Certifying the spin gap of the heptatrienyl radical in the Pariser–Parr–Pople model

The molecule is C₇H₉, with the SMILES [CH2]C=CC=CC=C. Its seven carbons, numbered in that order, have one π orbital each, and the six bonds are 1–2–…–7. The Hamiltonian is H = −t Σ hᵢⱼ + U Σ nᵢ↑nᵢ↓ + Σ Vᵢⱼ(nᵢ − 1)(nⱼ − 1), where hᵢⱼ = Σσ (c†ᵢσ cⱼσ + h.c.) hops along a bond. Here t = 2.4 eV and U = 11.13 eV. The geometry is idealized as flat, with bonds of 1.4 Å and 120° angles; 1–2–3–4, 2–3–4–5, 3–4–5–6 and 4–5–6–7 are trans. The last sum has each pair of atoms once. At r Å apart, Vᵢⱼ is the Mataga–Nishimoto form U/(1 + Ur/14.4) rounded to 0.01 eV, which at the shortest distances gives 5.35 eV at 1.40 Å, 3.87 eV at 2.425 Å and 2.88 eV at 3.70 Å.

For seven π electrons in this finite lattice model, E(S) is the lowest energy with total spin S. Which spin lies lowest, and by how much?

Bounds are rounded outwards (lower ones down, upper ones up, after a tiny safety margin that can shift even round values). Gaps and percentages come from the rounded numbers.

The Hückel levels are ±4.435, ±3.394, ±1.837 and 0 eV, so seven free electrons leave an open shell, with one in the orbital at 0 eV. That level is spanned by |1⟩ − |3⟩ + |5⟩ − |7⟩. Atoms 1, 3, 5 and 7 form one sublattice, against three in the other, so Ovchinnikov's rule suggests S = 1/2.

S | multiplets | free electrons | E(S) ≤ (numerical eigenvector)
1/2 | 784 | −19.33 | −11.395
3/2 | 392 | −15.66 | −9.095
5/2 | 48 | −8.87 | −5.001
7/2 | 1 | 0.00 | 0.001

The trial states suggest Δ = E(3/2) − E(1/2) ≈ 2.300 eV, but a positive lower bound on Δ needs a lower bound on E(3/2) above −11.395 eV. We minimize ⟨H⟩ over moments for which ⟨A†B⟩ is a positive semidefinite matrix, and verify the dual solution in interval arithmetic. The sector enters as ⟨A†Z⟩ = 0 for Z = Σnᵢ − 7 and the total Sᶻ − S and S⁺, which annihilate a multiplet's top state. Moments are averaged over particle–hole conjugation and the symmetry (1↔7, 2↔6, 3↔5). Rung 0 draws A and B from 1, cᵢσ, nᵢ, nᵢ↑nᵢ↓, cᵢ↑cᵢ↓ and the spins Sᵢ, and each later rung adds a family, all together with adjoints, spin-rotated images and i ↔ j.

rung | added | moments | seconds | E(1/2) ≥ | E(3/2) ≥ | Δ ≥ | Δ ≤
0 | – | 101 and 101 | 0.2 | −19.332 | −15.658 | −4.263 | 10.237
1 | nᵢ↓cᵢ↑ on the 7 atoms | 134 and 134 | 0.2 | −12.901 | −10.467 | 0.928 | 3.806
2 | c†c and cc on all 21 pairs (the D, Q and G conditions) | 575 and 575 | 3.4 | −11.574 | −9.166 | 2.229 | 2.479
3 | Sᶻᵢcⱼ↑ + S⁻ᵢcⱼ↓ on the 6 bonds | 635 and 635 | 3.5 | −11.550 | −9.166 | 2.229 | 2.455
4 | nᵢcⱼ↑ on the 6 bonds | 740 and 740 | 4.6 | −11.535 | −9.164 | 2.231 | 2.440
5 | c†ⱼ↓cᵢ↑cᵢ↓ on the 6 bonds | 885 and 885 | 5.5 | −11.488 | −9.158 | 2.237 | 2.393
6 | Sᶻᵢcₖ↑ + S⁻ᵢcₖ↓ on the 5 pairs i, k two bonds apart | 1035 and 1035 | 7.4 | −11.475 | −9.152 | 2.243 | 2.380
7 | the spin-½ parts of c†cc, one factor per atom, on the 5 connected triples | 1576 and 1576 | 21 | −11.442 | −9.122 | 2.273 | 2.347

Rung 1 is the first to prove Δ > 0, and the last bracket is 3.2% as wide as the expected gap. For the other spins, rung 0 without the condition on S⁺ gives E(S) ≥ −8.870 eV for all S ≥ 5/2. So the ground state is a doublet, as the sublattice count suggested, and these bounds put every other spin at least 2.273 eV higher. Here the sectors are small enough for verified Cholesky factorizations of H − E. With the numerical eigenvectors they give −11.3955 ≤ E(1/2) ≤ −11.3954 eV and −9.0954 ≤ E(3/2) ≤ −9.0953 eV, so 2.3000 ≤ Δ ≤ 2.3002 eV. The differences of each rung's two lower bounds, 2.434, 2.408, 2.384, 2.371, 2.330, 2.323 and 2.320 eV from rung 1 on, are only estimates. At rung 7, a rotation-invariant mixture with only ⟨S²⟩ ≥ 15/4 has 707 moments and gives E(3/2) ≥ −9.745 eV, a loss of 0.623 eV. Keeping Sᶻ = 3/2 but dropping the condition on S⁺ gives −9.123 eV, a loss of 0.001 eV.

Some uncertified moments at rung 7, beside the symmetry-averaged trial states', are:

moment | S = 1/2, optimum | S = 1/2, trial | S = 3/2, optimum | S = 3/2, trial
⟨Sᶻ₁⟩ | 0.177 | 0.175 | 0.389 | 0.391
⟨Sᶻ₂⟩ | −0.069 | −0.073 | 0.085 | 0.081
⟨Sᶻ₃⟩ | 0.184 | 0.192 | 0.132 | 0.129
⟨Sᶻ₄⟩ | −0.084 | −0.089 | 0.288 | 0.297
⟨h₁₂⟩ | 1.427 | 1.446 | 0.768 | 0.768
⟨h₂₃⟩ | 0.948 | 0.935 | 1.294 | 1.314
⟨h₃₄⟩ | 1.159 | 1.158 | 0.771 | 0.754
electrons per orbital at −3.394 | 1.880 | 1.880 | 1.800 | 1.806
electrons per orbital at −1.837 | 1.770 | 1.776 | 1.103 | 1.098
electrons per orbital at 0.000 | 1.000 | 1.000 | 1.000 | 1.000
electrons per orbital at 1.837 | 0.230 | 0.225 | 0.897 | 0.902
electrons per orbital at 3.394 | 0.120 | 0.120 | 0.200 | 0.194

For the plain Hubbard model on the same graph, in units of t, the first rungs give these lower bounds on Δ.

model | E(1/2) ≤ | E(3/2) ≤ | difference | rung 1 | rung 2 | rung 3 | rung 4 | rung 5 | rung 6 | rung 7
Hubbard, U = 1t | −6.512 | −5.257 | 1.255 | 1.167 | 1.250 | 1.250 | 1.250 | 1.251 | 1.252 | 1.253
Hubbard, U = 2t | −5.267 | −4.231 | 1.036 | 0.801 | 1.017 | 1.017 | 1.018 | 1.021 | 1.023 | 1.029
Hubbard, U = 4t | −3.583 | −2.861 | 0.722 | 0.338 | 0.666 | 0.668 | 0.672 | 0.679 | 0.686 | 0.704